10 to 36 fermions held together by a Gaussian well

N identical fermions move in the three-dimensional continuum at zero total momentum, with H = Σpᵢ²/2m + Σv(rᵢⱼ) over all pairs and v(r) = −20 exp(−r²). Units are ħ = m = 1. They have two spin states. Bound the bottom E of the spectrum when these hold 5 + 5, 7 + 6 or 18 + 18 particles.

Bounds are rounded outwards (lower ones down, upper ones up), with each boson energy in the summary rounded up. Gaps come from the printed numbers.

Pairs. At zero total momentum H is the sum over pairs of ap² + v with a = 2/N (Hall–Post), so an even pair is above that operator's lowest even level, and an odd pair above its lowest odd one (0 if there is none). Even pairs outnumber odd ones by at most Σ(column − row) over the Young diagram whose columns are the spin populations.
Stars. H is also half the sum, over each choice of a central particle, of the others moving independently around it in ap² + v with a = 1/(N − 1) (Lévy-Leblond). They must fill its levels by Pauli's rule. Let Fₙ be the sum of the lowest n states; labels such as 1p count the levels within a partial wave. A spin state with n particles then contributes [(N − n)Fₙ + nFₙ₋₁]/2.
Upper bounds come from determinants of oscillator orbitals, the lowest being exp(−r²/2s), filled in the order x, y, z, xx, xy, xz, yy, …. With Q quanta, their internal kinetic energy is (Q + (3/2)(N − 1))/2s, and their potential energy is a sum of Talmi integrals Iₖ, the means of v in the densities r²ᵏ exp(−r²/2s). As v is concave in r², any tangent α + λr² lies above it, and that solvable problem bounds E from the same side (envelope theory).

N = 5 + 5. At a = 1/5 the even and odd levels are at least −14.39 and −10.92. The diagram gives −15, so at least 30 of the 45 pairs are odd, and E ≥ 15 × (−14.39) + 30 × (−10.92) ≥ −543.5. At a = 1/9 the lowest states are at or above −15.74 (1s), −13.05 (1p ×3) and −10.66 (2s), so E ≥ 5 F₅ + 5 F₄ = 5 × (−65.55) + 5 × (−54.89) ≥ −602.2. The determinant has Q = 10 and ⟨H⟩ = 11.75/s + (689/64)I₀ + (429/16)I₁ + (23/32)I₂ + (81/16)I₃ + (105/64)I₄. At s = 0.0631, I₀, I₁, … ≈ −16.73, −14.86, −13.19, −11.72, −10.40, so ⟨H⟩ ≈ 186.2 − 664.4 and E ≤ −478.2. The tangent at r = 0.552 has α ≈ −19.240 and λ ≈ 14.747, so E ≤ 45α + 23.5√(20λ) ≤ −462.2.

N = 7 + 6. At a = 2/13 the even and odd levels are at least −15.04 and −11.93. The diagram gives −30, so at least 54 of the 78 pairs are odd, and E ≥ 24 × (−15.04) + 54 × (−11.93) ≥ −1006. At a = 1/12 the lowest states are at or above −16.29 (1s), −13.92 (1p ×3), −11.78 (2s) and −11.65 (1d ×5), so E ≥ 3 F₇ + 7 F₆ + 3 F₅ = 3 × (−93.13) + 7 × (−81.48) + 3 × (−69.83) ≥ −1060. The determinant has Q = 16 and ⟨H⟩ = 17/s + (995/64)I₀ + (721/16)I₁ − (95/32)I₂ + (265/16)I₃ + (243/64)I₄. At s = 0.0546, I₀, I₁, … ≈ −17.120, −15.435, −13.915, −12.545, −11.310, so ⟨H⟩ ≈ 311.4 − 1171.1 and E ≤ −859. The tangent at r = 0.535 has α ≈ −19.32 and λ ≈ 15.02, so E ≤ 78α + 34√(26λ) ≤ −835.

N = 18 + 18. At a = 1/18 the even and odd levels are at least −16.95 and −14.98. The diagram gives −288, so at least 459 of the 630 pairs are odd, and E ≥ 171 × (−16.95) + 459 × (−14.98) ≥ −9775. At a = 1/35 the lowest states are at or above −17.79 (1s), −16.35 (1p ×3), −14.99 (2s), −14.94 (1d ×5), −13.64 (2p ×3) and −13.57 (1f ×7), so E ≥ 18 F₁₈ + 18 F₁₇ = 18 × (−265.30) + 18 × (−251.73) ≥ −9307. The determinant has Q = 78 and ⟨H⟩ = 65.25/s + ⟨V⟩. At s = 0.0311, ⟨H⟩ ≈ 2098 − 10120 and E ≤ −8022. The tangent at r = 0.469 has α ≈ −19.582 and λ ≈ 16.051, so E ≤ 630α + 130.5√(72λ) ≤ −7900.

Summary. The first bound puts every pair in the even level. The gap is between the best lower bound and the upper one, relative to the size of the lower bound.
N | no Pauli rule | parity | stars | upper bound | gap
5 + 5 | −647.6 | −543.5 | −602.2 | −478.2 | 12% (parity)
7 + 6 | −1174 | −1006 | −1060 | −859 | 15% (parity)
18 + 18 | −10679 | −9775 | −9307 | −8022 | 14% (stars)
Subtracting the energy of a Gaussian state of as many bosons proves that antisymmetry costs at least −543.5 + 647.0 = 103.5 for N = 10, −1006 + 1172 = 166 for N = 13 and −9307 + 10673 = 1366 for N = 36.